The third [3,1]S° level of four electrons on a many-valley donor of charge 10, by projecting the repulsion

In an isotropic effective-mass model, four electrons with spin and valley labels are bound to a fixed charge Z = 10. In the continuum and in effective hartree, H = Σᵢ(pᵢ²/2 − 10/rᵢ) + Σᵢ<ⱼ 1/rᵢⱼ. The sector [3,1]S° has an orbital function of Young symmetry [3,1] (three electrons can share an orbital, but not four), L = 0 and odd parity, with multiplets at E₁ ≤ E₂ ≤ …. Enclose E₃.

Bounds and ranges are rounded outwards (lower ends down, upper ends up), with the blocks' levels rounded down. The shares kept and each step's gap come from the printed numbers.

Without repulsion the orbitals lie at −50/n², and [3,1]S° begins with 1s2p²3p at −80.556; 1s2p²4p at −78.125; 1s2p²5p at −77; 1s2p²6p at −76.389. So E₃ ≥ −77. As Z → ∞ the third level becomes 1s2p²5p. The hydrogenic Slater integrals of 1s2p²5p, in units of Z, are F⁰ = 59/243, G¹ = 112/2187 for 1s2p; F⁰ = 0.03949, G¹ = 0.002787 for 1s5p; F⁰ = 93/512, F² = 45/512 for 2p²; F⁰ = 0.03648, F² = 0.004795, G⁰ = 0.001446, G² = 0.001906 for 2p5p.

For a projector P on pair functions, Cauchy–Schwarz gives 1/r₁₂ ≥ P(P r₁₂ P)⁻¹P (Bazley). With a single function this replaces ⟨1/r₁₂⟩ by 1/⟨r₁₂⟩. At Z = 10 the six pairs of 1s2p²5p [3,1]S° are:
pair | number | ⟨1/r₁₂⟩ | ⟨r₁₂⟩ | share kept
1s2p [1,1]P° | 1/2 | F⁰ − G¹/3 = 2.257 | 0.5381 | 82%
1s2p [2]P° | 3/2 | F⁰ + G¹/3 = 2.599 | 0.5108 | 75%
1s5p [2]P° | 1 | F⁰ + G¹/3 = 0.4042 | 3.653 | 68%
2p² [1,1]Pᵉ | 1 | F⁰ − F²/5 = 1.641 | 0.7219 | 84%
2p5p [1,1]Pᵉ | 1/2 | F⁰ − F²/5 + G⁰ − G²/5 = 0.3659 | 3.692 | 74%
2p5p [2]Pᵉ | 3/2 | F⁰ − F²/5 − G⁰ + G²/5 = 0.3446 | 3.695 | 79%
Summed over pairs, that keeps 6.07 of a repulsion of 7.77.

Let P cover all pairs from 1s, 2p–5p, so that an electron outside this set feels no repulsion. Lower all omitted orbitals of each l to the first of them, written for instance ≥3d (Fox). This comparison Hamiltonian splits into blocks. The inner block, with all four in the set, has 24 states, starting at −72.700, −71.226 and −70.480. The others have infinitely degenerate levels. Here are the lowest few, one for each symmetry of the core, which is named by its largest component:
1s2p [1,1]P° + ≥3d, ≥3d: −60.549 − 50/9 − 50/9 ≥ −71.661
1s2p [2]P° + ≥3d, ≥3d: −60.420 − 50/9 − 50/9 ≥ −71.532
1s2p² [2,1]Pᵉ + ≥6p: −69.503 − 50/36 ≥ −70.892
1s2p3p [3]Pᵉ + ≥6p: −64.346 − 50/36 ≥ −65.735
The first undercuts −70.480, so E₃ ≥ −71.661.

Next we add hydrogenic shells or compact orbitals r^(l+j) exp(−8r), j = 0, 1, …, whose one-electron levels are also replaced by lower bounds. Compact (1,1) means one s and one p in all. At each step E₃ lies above the lesser of the two block columns, and below full CI in the same orbitals, all verified in interval arithmetic. Gaps are relative to 7.156, the best CI energy's rise above −77, and times leave out the integrals and the other moves.
step | added | states | inner block's third level | lowest other block | CI | gap | seconds | other moves tried, and their gaps
1 | 1s, 2p–5p | 24 | −70.480 | [1,1]P° + ≥3d, ≥3d at −71.661 | −68.990 | 37% | 0.1 | –
2 | 6p–7p, 3d | 318 | −70.540 | [2,1]Pᵉ + ≥8p at −70.249 | −69.725 | 11% | 0.3 | compact (1,1): 32%
3 | compact (1,1) | 658 | −70.208 | [2,1]Pᵉ + ≥8p at −69.922 | −69.800 | 5.7% | 0.3 | 8p: 11%
4 | compact (2,2,1) | 1896 | −69.992 | [2,1]Pᵉ + ≥8p at −69.717 | −69.833 | 2.2% | 0.8 | 8p: 5.6%
5 | compact (3,3,2,1) | 5220 | −69.938 | [2,1]Pᵉ + ≥8p at −69.669 | −69.840 | 1.4% | 1.9 | 8p: 2.2%; 4d: 2.2%
6 | compact (5,4,3,2) | 12884 | −69.913 | [2,1]Pᵉ + ≥8p at −69.648 | −69.842 | 0.99% | 3.8 | 8p: 1.4%; 4d: 1.3%
7 | compact (7,6,5,4,3) | 70464 | −69.887 | [2,1]Pᵉ + ≥8p at −69.624 | −69.844 | 0.60% | 29 | 8p: 0.98%; 4d: 0.96%
Step 2 moves the limiting block's ≥3d to ≥4d for two electrons, worth 50(1/9 − 1/16 + 1/9 − 1/16) = 4.86, and the bound, now set by the inner block, gains 1.121. Thus −69.887 ≤ E₃ ≤ −69.844, from step 7.

These diagnostics are uncertified, and use unrounded values. The last CI state's repulsion of 6.54 comes mainly from the pair symmetries below. The fourth column is the share that the projection misses in each step's own CI state. The last is how far the third inner level, whichever state that then is, falls if this symmetry's repulsion is dropped.
symmetry | pairs | repulsion | missed at steps 1–7 | fall
[2]P° | 2.50 | 3.60 | 22%, 14%, 5.6%, 2.8%, 1.9%, 1.5%, 0.96% | 3.81
[1,1]Pᵉ | 1.50 | 1.53 | 12%, 6.6%, 4.8%, 1.4%, 0.55%, 0.43%, 0.19% | 1.58
[1,1]P° | 0.50 | 1.02 | 10%, 10%, 2.9%, 0.95%, 0.53%, 0.33%, 0.16% | 1.08
[2]Pᵉ | 1.50 | 0.385 | 20%, 1.7%, 1.3%, 0.92%, 0.76%, 0.52%, 0.26% | 0.416
In all 0.040 is missed, 86% of it in [2]P° pairs, against a last gap of 0.043. Traces aside, the CI state (in brackets, the inner block's) has 1.000 (1.000) s and 2.999 (2.999) p electrons, and in unscreened orbitals it includes 49% (48%) 1s2p²6p, 34% (35%) 1s2p²5p, 9.2% (9.3%) 1s2p²4p and 2.2% (2.1%) 1s2p3p6p.

Only a core of unnatural parity couples with a free electron to S°. The [3,1]S° continuum starts at the lowest [2,1]Pᵉ level of three electrons, which a separate calculation puts in [−68.805, −68.804]. So E₃ is bound by 1.039 to 1.083. Step 7's other eigenvalues put E₁ in [−71.903, −71.858] and E₂ in [−70.505, −70.460]. With the inner block's next level in place of its third, the lower bound on E₄ first clears −69.844 at step 4, with −69.717, and reaches −69.624 at step 7, which proves E₄ − E₃ ≥ 0.220.

Beyond first order, Δ = E₃ + (77/100)Z² − 0.77712Z lies in [−0.659, −0.615]. Projection and CI at other charges give:
Z = 6 (1s, 2p–9p, 3d + 25 compact): E₃ in [−23.690, −23.672], Δ in [−0.633, −0.614]
Z = 18 (1s, 2p–6p + 25 compact): E₃ in [−236.213, −236.099], Δ in [−0.722, −0.607]